Two biased qubits with ZZ coupling, and one mode with transverse coupling

With Pauli matrices X, Y, Z and an untruncated oscillator a, in units of a's quantum,
H = 0.25(X₁ + X₂) + Z₁ + 2Z₂ + 0.5Z₁Z₂ + a†a + (X₁ + 0.5X₂)(a + a†).
Bound the ground energy E from below, by sums of squares and by constraints on the ground state's moments.

Bounds are rounded outwards (lower ones down, upper ones up). Gaps and percentages come from the printed numbers, unless stated otherwise.

H is real. A Ritz state with up to 16 quanta gives E ≤ −3.7972577, which is S ≈ 1.22 below the uncoupled level at −2.579. Dropping the square A†A with A = X₁ + 0.5X₂ + a leaves −1.25 + 0.25(X₁ + X₂) + Z₁ + 2Z₂ − X₁X₂ + 0.5Z₁Z₂, so E ≥ −4.0751, a gap of 0.23 S.

Any other squares A†A may be dropped too, if what remains acts on the qubits alone. Letting A combine a, a† and qubit operators of the same symmetry gives −3.8131, closing 94% of that gap. Further terms in A, the best pair first, with the runners-up in brackets:
X₁a and X₁a†: −3.7993, 99% closed (in their place, the pair with X₂a would reach about −3.8019 and that with X₁X₂a −3.8032).
X₂a and X₂a†: −3.79770, 99.8% closed (in their place, the pair with X₁X₂a would reach about −3.79770 and that with Z₂a −3.79829).

Pruned and rounded, such a certificate is H = R + Σ Qᵢⱼvᵢ†vⱼ, with Q positive semidefinite and given by its lower triangle:
v = (1, X₁, iY₁, iY₂, X₁X₂, iX₁Y₂, a, a†, X₁a, X₁a†),
Q = [0.323; −0.005, 0.986; −0.067, −0.226, 0.084; 0.021, 0.134, −0.028, 0.036; 0.034, 0.02, 0.109, 0.029, 1.041; 0.027, 0.018, −0.092, 0.001, −0.738, 0.55; −0.087, 0.501, −0.083, 0.095, 0.026, 0.017, 0.354; 0.081, 0.232, −0.083, 0.012, −0.026, 0.015, 0.041, 0.12; 0.215, −0.259, 0.064, 0.018, 0.351, −0.195, −0.11, −0.071, 0.387; 0.052, 0.265, −0.064, 0.02, 0.149, −0.112, 0.071, 0.11, −0.041, 0.139].
Expanding reproduces H's terms with oscillators, for example:
X₁a: 0.215 + 0.052 + 0.501 + 0.232 = 1
X₂a: 0.351 + 0.149 = 0.5
a†a: 0.354 + 0.12 + 0.387 + 0.139 = 1
a: −0.087 + 0.081 − 0.259 + 0.265 = 0
iY₁a: 0.083 − 0.083 = 0
Z₁a: −0.064 + 0.064 = 0
iY₂a: −0.095 + 0.012 + 0.195 − 0.112 = 0
X₁X₂a: 0.026 − 0.026 = 0
iX₁Y₂a: −0.018 + 0.02 − 0.017 + 0.015 = 0
a²: 0.041 − 0.041 = 0
What remains is R = −3.279 + 0.038X₁ + 0.548Z₁ + 0.21X₂ + 0.524Z₂ − 0.068X₁X₂ + 0.058X₁Z₂ + 0.056Y₁Y₂ + 0.218Z₁X₂ + 0.5Z₁Z₂, whose lowest eigenvalue gives E ≥ −3.862. This short version closes 77% of the first gap.

Allowing every A that is linear in the oscillator is the same as minimizing ⟨H⟩ over moments of degree 2 with all ⟨A†A⟩ ≥ 0, and gives −3.797351. An eigenstate also has ⟨[H, O]⟩ = 0, which that optimum violates. Of the most violated cases, these four gain most, with shares from unrounded bounds:
[H, Z₁X₂a] = −0.5Z₁ − iY₁X₂ + iY₂a − 0.5iY₁X₂a − Z₁X₂a + 4iZ₁Y₂a − 2i(Y₁X₂a² + Y₁X₂a†a) has the mean 0.0029. Imposed alone, it closes 1.1% of what is left.
[H, Z₁a] = −iY₁ − 0.5Z₁X₂ − 0.5iY₁a − Z₁a − 2i(Y₁a² + Y₁a†a) has the mean −0.0024. Imposed alone, it closes under 1% of what is left.
[H, Y₁Y₂a] = 0.5iY₁Z₂ + iZ₁Y₂ − 2iX₁Y₂a − 4iY₁X₂a − Y₁Y₂a + 0.5i(Y₁Z₂a + Z₁Y₂a) + i(Y₁Z₂a² + Y₁Z₂a†a) + 2i(Z₁Y₂a² + Z₁Y₂a†a) has the mean −0.0023. Imposed alone, it closes under 1% of what is left.
[H, X₁X₂a²] = −X₁a − 2X₂a − 2X₁X₂a² + 4iX₁Y₂a² + 2iY₁X₂a² has the mean −0.0039. Imposed alone, it closes under 1% of what is left.
A ground state has ⟨O†[H, O]⟩ ≥ 0 as well, since O cannot lower its energy. One case limits the fourth moment:
O = a²: ⟨2X₁a†²a + X₂a†²a + 2a†²a²⟩ ≤ 0.

In the table O runs over the products whose commutator fits the degree, and ⟨Oᵢ†[H, Oⱼ]⟩ is a positive matrix.
constraints | moments | lower bound | gap/S | time
degree 2: squares | 51 | −3.797351 | 7.6e-5 | 20 ms
and [H, O] | 51 | −3.797269 | 9.3e-6 | 20 ms
and O†[H, O] | 51 | −3.7972660 | 6.8e-6 | 50 ms
degree 4: squares alone | 125 | −3.797351 | 7.6e-5 | 60 ms
and O†[H, O] for O = a² | 125 | −3.797302 | 3.6e-5 | 50 ms
and [H, O] | 125 | −3.7972654 | 6.3e-6 | 60 ms
and O†[H, O] | 125 | −3.7972645* | 5.6e-6 | 0.3 s
*Proved, but the solver was too inaccurate to tell whether these constraints give more.
Squares of degree 4 alone gain nothing, as their quartic terms cannot cancel. The solver's residuals are bounded with the ground state's ‖aᵏψ‖ ≤ 1.5ᵏ, which follows from taking those powers for O. Maximizing ⟨H⟩ under the last row's constraints gives E ≤ −3.7972502 with no trial state.

With ⟨H⟩ held below the Ritz bound, the sixth row encloses these moments of the equal mixture of ground states:
moment | first row's optimum (uncertified) | proved
⟨X₁⟩ | −0.962 | [−0.9636, −0.9633]
⟨Z₁⟩ | −0.240 | [−0.2401, −0.2399]
⟨X₂⟩ | −0.612 | [−0.6130, −0.6128]
⟨Z₂⟩ | −0.776 | [−0.7761, −0.7760]
⟨Z₁Z₂⟩ | 0.162 | [0.1612, 0.1614]
⟨X₁a⟩ | −1.240 | [−1.2403, −1.2401]
⟨X₂a⟩ | −0.836 | [−0.8367, −0.8365]
⟨a²⟩ | 1.658 | [1.6583, 1.6586]
⟨a†a⟩ | 1.624 | [1.6249, 1.6254]